Beyond T2 with three-electron density matrices: H₂NBO, (8e, 8o)

The model geometry is planar C2v, with these bond lengths in Å: B–O 1.21; B–N 1.39; each N–H 1.01. Angles: O–B–N 180°, H1–N–B 122°. H is the Coulomb Hamiltonian of 8 electrons in the 8 natural orbitals of a ¹A₁ CASSCF/def2-SVP solution, with 7 inner orbitals (5 a₁, 1 b₁, 1 b₂) kept full. This finite model is defined by its integrals in double precision, and its lower bounds say nothing about the continuum.

Orbitals (C2v labels; main atomic weights):
1 (a₁): σ(B–N); N 2p 48%, B 2s 20%, N 2s 15%
2 (a₁): σ(B–O); O 2p 70%, B 2p 15%
3 (b₁): π(B–O); O 2p 80%, B 2p 17%
4 (b₂): in-plane π(B–O); O 2p 75%, B 2p 24%
5 (b₂): in-plane π*(B–O); B 2p 62%, O 2p 21%, non-valence 15%
6 (b₁): π*(B–O, B–N); B 2p 55%, O 2p 16%, non-valence 23%
7 (a₁): σ*(B–O); B 2s 51%, O 2p 11%, non-valence 17%
8 (a₁): σ*(B–N); B 2p 38%, N 2p 17%, N 2s 12%, non-valence 17%

The determinant Φ with occupations |22220000⟩ lies at −155.1225 hartree. E is H's lowest singlet eigenvalue, in millihartree (mEh) from there, and −E will be called the correlation energy. How much of the gap that the two-electron conditions leave do the four three-electron conditions close, and which of them matter?

Energy bounds are rounded outwards (lower ones down, upper ones up). The gaps and percentages that follow come from the printed numbers, except the last sentence's shares, which are rounded to add up to 100%.

⟨H⟩ is linear in the one- and two-electron density matrices (the moments), so its minimum under conditions that every state obeys is a lower bound, here certified in interval arithmetic. The minimizing moments are called the optimum. With annihilators a, occupations n = a†a and their total N, ⟨B†B⟩ ≥ 0 for any linear combination B of monomials aa (D), a†a† (Q) or a†a (G). For aaa (T1) or a†aa (T2), the three-electron terms cancel in ⟨B†B + BB†⟩ ≥ 0. The moments are spin-invariant, and obey the sum rules ⟨X(N − 8)⟩ = ⟨XS_z⟩ = 0 for X = 1 or a†a.

Full CI (492 ¹A₁ functions) gives a state Ψ with the leading weights |22220000⟩ 0.949, |22111100⟩ 0.012, |22202000⟩ 0.0091, |22020200⟩ 0.0066, |21211010⟩ 0.0066, |21120110⟩ 0.0059. Ψ proves E ≤ −125.0593 and is numerically exact, so a lower bound's gap to that is its own slack. With two-electron moments alone:
conditions | E ≥ | gap | gap over −E | seconds
DQG | −130.84 | 5.7807 | 4.6% | 0.2
DQG+T1 | −128.08 | 3.0207 | 2.4% | 0.4
DQG+T1+T2 | −125.522 | 0.4627 | 0.37% | 2.2

T1 and T2 each ask only that a sum of two squares be positive. With three-electron moments as further unknowns, each square can be held positive alone: ⟨B†B⟩ ≥ 0 for B of type aaa (D3) and a†a†a† (Q3), which add up to T1, and a†aa (E3) and a†a†a (F3), which add up to T2. The sum rules, now also with X = a†a†aa, tie the 56 electron triples to the 28 pairs. The unknowns grow from 352 to 4,488, and the new conditions are matrices of these sizes, by spatial symmetry.
operators | a₁ | a₂ | b₁ | b₂
D3, Q3, spin 1/2 | 52 | 32 | 42 | 42
D3, Q3, spin 3/2 | 12 | 16 | 14 | 14
E3, F3, spin 1/2 | 160 | 96 | 128 | 128
E3, F3, spin 3/2 | 64 | 48 | 56 | 56

Each line below adds some of them to DQG+T1+T2. An eigenvalue is the least value of a condition's mean square over B with coefficients of norm 1, and the last column has those below −10⁻⁵ of the conditions left out, at the optimum found. That optimum is uncertified. Its three-electron moments do not enter ⟨H⟩ and need not be unique, so one violated inequality can sometimes be mended at no cost, even where the whole condition cannot.
added | E ≥ | gap over −E | share of the DQG+T1+T2 gap closed | seconds | eigenvalues
D3 and Q3 | −125.522 | 0.37% | 0% | 57 | E3 −0.0045, F3 −0.0047
E3 | −125.1090 | 0.040% | 89% | 62 | Q3 −0.00041, F3 −0.00064
F3 | −125.1180 | 0.047% | 87% | 61 | D3 −0.00031, E3 −0.00049
E3 and F3 | −125.0758 | 0.013% | 96% | 77 | –
all four | −125.0755 | 0.013% | 96% | 81 | –

With D3 and Q3, the optimum violates F3, for example on orbitals 1 [σ(B–N)], 5 [in-plane π*(B–O)] and 6 [π*(B–O, B–N)]. Take B₁ = a†₁↑a†₆↓a₅↓ and B₂ = a†₁↑a†₅↑a₆↑.
rounded mean of | Ψ | optimum
B₁†B₁ = (1−n₁↑)n₅↓(1−n₆↓) = n₅↓ − n₁↑n₅↓ − n₅↓n₆↓ + n₁↑n₅↓n₆↓ | 0.00017 | 0.00017
B₂†B₂ = (1−n₁↑)(1−n₅↑)n₆↑ | 0.00014 | 0.00012
B₁†B₂ = (1−n₁↑)a†₅↑a†₅↓a₆↓a₆↑ | 0.00004 | 0.00019
In the last column the cross term's size exceeds the Cauchy–Schwarz limit √(0.00017×0.00012) = 0.00014. For B = B₁ − B₂, ⟨B†B⟩ = 0.00017 + 0.00012 − 2×0.00019 = −0.00009, against 0.00023 in Ψ. T2 lets this pass, because the optimum's ⟨BB†⟩ is about 0.028, which makes up for it. Imposing this 2×2 block alone gains next to nothing.

With E3, the optimum violates F3, for example on orbitals 1 [σ(B–N)], 2 [σ(B–O)], 7 [σ*(B–O)] and 8 [σ*(B–N)]. Take B₁ = a†₇↑a†₈↑a₂↓ and B₂ = a†₁↑a†₂↑a₂↓.
rounded mean of | Ψ | optimum
B₁†B₁ = n₂↓(1−n₇↑)(1−n₈↑) = n₂↓ − n₂↓n₇↑ − n₂↓n₈↑ + n₂↓n₇↑n₈↑ | 0.977567 | 0.977536
B₂†B₂ = (1−n₁↑)(1−n₂↑)n₂↓ | 0.000047 | 0.000001
B₁†B₂ = n₂↓a†₁↑a†₂↑a₈↑a₇↑ | 0.003705 | 0.003734
In the last column the cross term's size exceeds the Cauchy–Schwarz limit √(0.977536×0.000001) = 0.000989. For B = B₁ − 162B₂, ⟨B†B⟩ = 0.977536 + 26244×0.000001 − 324×0.003734 = −0.206036, against 1.010615 in Ψ. T2 lets this pass, because the optimum's ⟨BB†⟩ is about 182, which makes up for it. Imposing this 2×2 block alone gains next to nothing.

With F3, the optimum violates E3, for example on orbitals 1 [σ(B–N)], 3 [π(B–O)], 4 [in-plane π(B–O)], 5 [in-plane π*(B–O)], 6 [π*(B–O, B–N)] and 8 [σ*(B–N)]. Take B₁ = a†₅↓a₁↓a₁↑, B₂ = a†₄↓a₃↓a₃↑, B₃ = a†₅↓a₈↓a₈↑ and B₄ = a†₄↓a₆↓a₆↑.
rounded mean of | Ψ | optimum
B₁†B₁ = n₁↑n₁↓(1−n₅↓) = n₁↑n₁↓ − n₁↑n₁↓n₅↓ | 0.974874 | 0.974823
B₂†B₂ = n₃↑n₃↓(1−n₄↓) | 0.013130 | 0.013130
B₃†B₃ = (1−n₅↓)n₈↑n₈↓ | 0.002848 | 0.002850
B₄†B₄ = (1−n₄↓)n₆↑n₆↓ | 0.000532 | 0.000569
B₁†B₂ = a†₁↑a†₁↓a₅↓a†₄↓a₃↓a₃↑ = −a†₁↑a†₁↓a†₄↓a₅↓a₃↓a₃↑ | −0.000037 | −0.000035
B₁†B₃ = (1−n₅↓)a†₁↑a†₁↓a₈↓a₈↑ | −0.050598 | −0.050684
B₁†B₄ = a†₁↑a†₁↓a₅↓a†₄↓a₆↓a₆↑ = −a†₁↑a†₁↓a†₄↓a₆↓a₆↑a₅↓ | 0.000254 | 0.000209
B₂†B₃ = a†₃↑a†₃↓a₄↓a†₅↓a₈↓a₈↑ = −a†₃↑a†₃↓a†₅↓a₈↓a₈↑a₄↓ | 0.000007 | 0.000000
B₂†B₄ = (1−n₄↓)a†₃↑a†₃↓a₆↓a₆↑ | −0.002301 | −0.002359
B₃†B₄ = a†₈↑a†₈↓a₅↓a†₄↓a₆↓a₆↑ = −a†₄↓a†₈↑a†₈↓a₆↓a₆↑a₅↓ | −0.000005 | 0.000234
For B = B₁ − 3B₂ + 17B₃ − 19B₄, the last column gives ⟨B†B⟩ = 0.974823 + 9×0.013130 + 289×0.002850 + 361×0.000569 + 6×0.000035 − 34×0.050684 − 38×0.000209 − 102×0.000000 − 114×0.002359 − 646×0.000234 = −0.029026, against 0.118608 in Ψ. T2 lets this pass, because the optimum's ⟨BB†⟩ is about 343, which makes up for it. Imposing this 4×4 block alone gains next to nothing.

The optima can be compared with Ψ. In this selection, n with no arrow counts both spins, and S is an orbital's spin.
rounded mean of | Ψ | all four | DQG+T1+T2 | DQG
n₁ | 1.990 | 1.989 | 1.989 | 1.988
n₂ | 1.979 | 1.979 | 1.978 | 1.977
n₃ | 1.966 | 1.966 | 1.966 | 1.963
n₄ | 1.960 | 1.960 | 1.960 | 1.956
n₅ | 0.040 | 0.040 | 0.040 | 0.044
n₆ | 0.034 | 0.034 | 0.034 | 0.037
n₇ | 0.023 | 0.023 | 0.023 | 0.026
n₈ | 0.009 | 0.009 | 0.009 | 0.009
a†₅↑a†₅↓a₄↓a₄↑ | −0.097 | −0.097 | −0.097 | −0.099
a†₆↑a†₆↓a₃↓a₃↑ | −0.083 | −0.083 | −0.084 | −0.084
a†₇↑a†₇↓a₂↓a₂↑ | −0.052 | −0.052 | −0.053 | −0.048
S₄·S₅ | −0.012 | −0.012 | −0.012 | −0.012
S₃·S₆ | −0.012 | −0.012 | −0.012 | −0.012

So −125.0755 ≤ E ≤ −125.0593. The three-electron conditions divide the gap by about 0.4627/0.0162 = 29, for 37 times the run time. What is left is the sum of the certificate's squares in Ψ. In the one found, before rounding, E3 holds 56%, F3 holds 41% and Q3 holds 3%.